Lehmann's and Ritz's bounds from two functions for a quartic-plus-sextic potential in four dimensions

(a) A particle in four dimensions has H = −∇² + V with V = r⁶ + r⁴/2 (ħ²/2m = 1). E₀ < E₁ < … are its levels with angular momentum ℓ = 1. Enclose E₀ and E₁ with 2 × 2 matrices.
(b) As in (a), with V = r⁶ + r⁴.

Bounds, including those on roots, are rounded outwards (lower ones down, upper ones up). Percentage gaps come from the rounded numbers as printed.

(a) Writing ψ = rYf(r), with Y a spherical harmonic, makes f a radial function in 6 dimensions, with ∇²f = f″ + 5f′/r and weight r⁵.

The harmonic potential V₀ = 16r² has levels eₙ = 4(4n + 6). Since
  V − V₀ + 89/4 = r⁶ + r⁴/2 − 16r² + 89/4 = (r² − 2)²(r² + 1/2) + 4(r² − 9/4)² ≥ 0
min–max gives E₂ ≥ 56 − 89/4 = 135/4.

Put K = H − 135/4, and take χ₁ = φ = e^(−2r²) and χ₂ = r²φ. Then Kχ₁ = (r⁶ + r⁴/2 − 16r² − 39/4)φ and Kχ₂ = (r⁸ + r⁶/2 − 16r⁴ + 25r²/4 − 12)φ. Averaging over the normalized φ², ⟨rⁿ⁺²⟩/⟨rⁿ⟩ = (n + 6)/8, so ⟨r²⟩ = 3/4, ⟨r⁴⟩ = 3/4, ⟨r⁶⟩ = 15/16, ⟨r⁸⟩ = 45/32, ⟨r¹⁰⟩ = 315/128, ⟨r¹²⟩ = 315/64, ⟨r¹⁴⟩ = 2835/256 and ⟨r¹⁶⟩ = 14175/512. Then
  A₁₁ = (χ₁, Kχ₁) = ⟨r⁶ + r⁴/2 − 16r² − 39/4⟩ = 15/16 + 3/8 − 12 − 39/4 = −327/16
  A₁₂ = (χ₁, Kχ₂) = ⟨r⁸ + r⁶/2 − 16r⁴ + 25r²/4 − 12⟩ = 45/32 + 15/32 − 12 + 75/16 − 12 = −279/16
  A₂₂ = (χ₂, Kχ₂) = ⟨r¹⁰ + r⁸/2 − 16r⁶ + 25r⁴/4 − 12r²⟩ = 315/128 + 45/64 − 15 + 75/16 − 9 = −2067/128
  B₁₁ = (Kχ₁, Kχ₁) = ⟨r¹² + r¹⁰ − 127r⁸/4 − 71r⁶/2 + 985r⁴/4 + 312r² + 1521/16⟩ = 315/64 + 315/128 − 5715/128 − 1065/32 + 2955/16 + 234 + 1521/16 = 28365/64
  B₁₂ = (Kχ₁, Kχ₂) = ⟨r¹⁴ + r¹² − 127r¹⁰/4 − 39r⁸/2 + 969r⁶/4 + 50r⁴ + 2097r²/16 + 117⟩ = 2835/256 + 315/64 − 40005/512 − 1755/64 + 14535/64 + 75/2 + 6291/64 + 117 = 199857/512
  B₂₂ = (Kχ₂, Kχ₂) = ⟨r¹⁶ + r¹⁴ − 127r¹²/4 − 7r¹⁰/2 + 953r⁸/4 − 212r⁶ + 6769r⁴/16 − 150r² + 144⟩ = 14175/512 + 2835/256 − 40005/256 − 2205/256 + 42885/128 − 795/4 + 20307/64 − 225/2 + 144 = 183789/512
and the overlaps are S = [[1, 3/4], [3/4, 3/4]]. A is negative definite, with determinant 53181/2048.

Write E = 135/4 − s. Ritz's det(A + sS) = 0 is 128s² − 3632s + 17727 = 0, with roots of at least 22.111 and 6.263. Lehmann's det(B + sA) = 0 is 756352s² − 25632896s + 195842159 = 0, with roots of at most 22.257 and 11.635. The latter is Ritz's method for 1/K on the vectors Kχ, and gives lower bounds on E₀ and E₁, since K has no third negative level.

So 11.493 ≤ E₀ ≤ 11.639 and 22.115 ≤ E₁ ≤ 27.487, gaps of 1.0% and 38% of the numerical spacing. The uncertified numerical values are 11.5912 and 25.8990.

(b) The harmonic potential V₀ = 16r² has levels eₙ = 4(4n + 6). Since
  V − V₀ + 20 = r⁶ + r⁴ − 16r² + 20 = (r² − 2)²(r² + 5) ≥ 0
min–max gives E₂ ≥ 56 − 20 = 36.

Put K = H − 36, and take χ₁ = φ = e^(−2r²) and χ₂ = r²φ. Then Kχ₁ = (r⁶ + r⁴ − 16r² − 12)φ and Kχ₂ = (r⁸ + r⁶ − 16r⁴ + 4r² − 12)φ. Averaging over the normalized φ², ⟨rⁿ⁺²⟩/⟨rⁿ⟩ = (n + 6)/8, so ⟨r²⟩ = 3/4, ⟨r⁴⟩ = 3/4, ⟨r⁶⟩ = 15/16, ⟨r⁸⟩ = 45/32, ⟨r¹⁰⟩ = 315/128, ⟨r¹²⟩ = 315/64, ⟨r¹⁴⟩ = 2835/256 and ⟨r¹⁶⟩ = 14175/512. Then
  A₁₁ = (χ₁, Kχ₁) = ⟨r⁶ + r⁴ − 16r² − 12⟩ = 15/16 + 3/4 − 12 − 12 = −357/16
  A₁₂ = (χ₁, Kχ₂) = ⟨r⁸ + r⁶ − 16r⁴ + 4r² − 12⟩ = 45/32 + 15/16 − 12 + 3 − 12 = −597/32
  A₂₂ = (χ₂, Kχ₂) = ⟨r¹⁰ + r⁸ − 16r⁶ + 4r⁴ − 12r²⟩ = 315/128 + 45/32 − 15 + 3 − 9 = −2193/128
  B₁₁ = (Kχ₁, Kχ₁) = ⟨r¹² + 2r¹⁰ − 31r⁸ − 56r⁶ + 232r⁴ + 384r² + 144⟩ = 315/64 + 315/64 − 1395/32 − 105/2 + 174 + 288 + 144 = 2079/4
  B₁₂ = (Kχ₁, Kχ₂) = ⟨r¹⁴ + 2r¹² − 31r¹⁰ − 40r⁸ + 236r⁶ + 116r⁴ + 144r² + 144⟩ = 2835/256 + 315/32 − 9765/128 − 225/4 + 885/4 + 87 + 108 + 144 = 114849/256
  B₂₂ = (Kχ₂, Kχ₂) = ⟨r¹⁶ + 2r¹⁴ − 31r¹² − 24r¹⁰ + 240r⁸ − 152r⁶ + 400r⁴ − 96r² + 144⟩ = 14175/512 + 2835/128 − 9765/64 − 945/16 + 675/2 − 285/2 + 300 − 72 + 144 = 207459/512
and the overlaps are S = [[1, 3/4], [3/4, 3/4]]. A is negative definite, with determinant 70083/2048.

Write E = 36 − s. Ritz's det(A + sS) = 0 is 128s² − 4016s + 23361 = 0, with roots of at least 23.661 and 7.713. Lehmann's det(B + sA) = 0 is 249184s² − 8783208s + 67948839 = 0, with roots of at most 23.782 and 11.467.

So 12.218 ≤ E₀ ≤ 12.339 and 24.533 ≤ E₁ ≤ 28.287, gaps of 0.82% and 25% of the numerical spacing. The uncertified numerical values are 12.2924 and 27.1002.